Band bottom of a body-centred tetragonal array of antidots with space group I4mm

A particle in the infinite continuum has H = −∇²/(4π²) + V. The cell is spanned by perpendicular vectors of lengths 1, 1 and 0.8, with the extra translation (1/2, 1/2, 1/2). With centres in fractional coordinates, V = 6 in cubes of side 0.2 (parallel to the axes) centred at (0.2, 0.2, 0.2), (0.2, 0.8, 0.2), (0.3, 0.3, 0.7) and (0.3, 0.7, 0.7); V = 3 in cubes of side 0.14 (parallel to the axes) centred at (0, 0.35, 0), (0, 0.65, 0), (0.15, 1/2, 1/2) and (0.35, 0, 0); and V = 0 elsewhere. Bound its least energy E₀.

Bounds are rounded outwards (lower ones down, upper ones up), and each term in a sum's upper bound is rounded up. Percentage widths come from the printed numbers.

The cubes fill f = 8×0.2³/0.8 ≈ 0.08000 and 8×0.14³/0.8 ≈ 0.02744 of the cell. So ⟨V⟩ ≈ 0.56232, its variance is σ² ≈ 2.811, and 0 ≤ E₀ ≤ 0.563. Wave vectors are listed in the reciprocal basis, so exp(2πi G·r) is periodic for integers G = (h, j, l) with h + j + l even, and |G|² = h² + j² + 1.5625l². The ground state is periodic, and every wave but the constant has kinetic energy t = |G|² ≥ 2. Temple's bound is ⟨V⟩ − σ²/(2 − ⟨V⟩) ≥ −1.40, no better than min V. Capping all those t at 2 lowers H to 2 + V minus 2 times the projector on the constant. So E is a lower bound if 2 + V − E is positive, with harmonic mean at least 2. At E = 0.156 that mean is 1/(0.08/7.844 + 0.02744/4.844 + 0.89256/1.844) ≈ 2.0004.

The Fourier coefficients are V(G) = Σ V f F S, where F is the product of sin x/x at x = π × side × each Cartesian component of G, and S is the mean of exp(−2πi G·r) over the centres. Let w sum |V(G)|² over a set of equivalent G, so that by Parseval the w total σ². Off the constant, H ≥ t, so by the Schur complement any E below 2 with Σ w/(t − E) ≤ ⟨V⟩ − E is a lower bound. Try E = 0.172, with F and w calculated from unrounded values:

G | count | t | F | S | w | w/(t − 0.172) ≤
(1, 1, 0) | 4 | 2 | 0.875, 0.937 | 0.095, −0.588 | 0.000110 | 0.0001
(1, 0, 1) | 8 | 2.5625 | 0.842, 0.920 | 0.095 − 0.294i, 0.206 | 0.1364 | 0.0571
(2, 0, 0) | 4 | 4 | 0.757, 0.876 | −0.809, 0.345 | 0.2894 | 0.0757
(0, 0, 2) | 2 | 6.25 | 0.637, 0.810 | −0.809 − 0.588i, 1 | 0.130 | 0.0214
(2, 1, 1) | 16 | 6.5625 | 0.637, 0.806 | −0.077 + 0.238i, −0.448 | 0.130 | 0.0204
(2, 2, 0) | 4 | 8 | 0.573, 0.767 | 0.655, −0.309 | 0.103 | 0.0132
(1, 1, 2) | 8 | 8.25 | 0.557, 0.759 | −0.077 − 0.056i, −0.588 | 0.0282 | 0.0035
(3, 1, 0) | 8 | 10 | 0.472, 0.711 | −0.25, 0.182 | 0.0169 | 0.0018

The remaining 1.977, or 70% of σ², has t ≥ 10.25 and adds at most 0.1962. The total, 0.3894, is under ⟨V⟩ − E ≥ 0.3903, so E₀ ≥ 0.172, which beats 0.156.

Now keep all waves below t = Λ, and write [g] for a function's matrix in them. Schur's bound subtracts ([V²] − [V]²)/(Λ − E) from [V]. Capping the kinetic energy at Λ replaces [V] by [1/(Λ + V − E)]⁻¹ − Λ + E, since a positive g is at least [1/g]⁻¹. Either way, E is a lower bound if t plus that matrix has no eigenvalue below E.

waves | Λ | Ritz (upper) | Schur | capped | width/(⟨V⟩ − E₀) | time
1 | 2 | 0.57 | −0.55 | 0.15 | 228% | 3 ms
17 | 6.25 | 0.46 | 0.16 | 0.29 | 92% | 5 ms
47 | 10 | 0.421 | 0.295 | 0.332 | 48% | 8 ms
167 | 22.25 | 0.383 | 0.357 | 0.360 | 12% | 72 ms
369 | 38.6 | 0.381 | 0.367 | 0.368 | 7.0% | 0.5 s
995 | 72 | 0.3778 | 0.3732 | 0.3734 | 2.4% | 8.9 s

So 0.3734 ≤ E₀ ≤ 0.3778. The table's percentages take ⟨V⟩ − E₀ as 0.18452. From 167 waves on, the width falls about as Λ^−1.4. The Ritz state has kinetic energy 0.12, and 3.2% and 2.2% of its weight in the two sets of cubes, which fill 8.0% and 2.7%.

Second-order perturbation theory has Σw/t ≈ 0.0001 + 0.0532 + 0.0724 + 0.0208 + 0.0198 + 0.0129 + 0.0034 + 0.0017, plus at most 0.1929. Its energy, in [0.185, 0.379], isn't placed on either side of E₀ by these bounds.

At other strengths:

V scaled by | ⟨V⟩ | capped, one wave | E₀ from 369 waves
−1 | −0.562 | −4.230 | [−1.095, −1.045]
0.25 | 0.141 | 0.085 | [0.1242, 0.1254]
1 | 0.562 | 0.156 | [0.368, 0.381]
4 | 2.249 | 0.196 | [0.737, 0.805]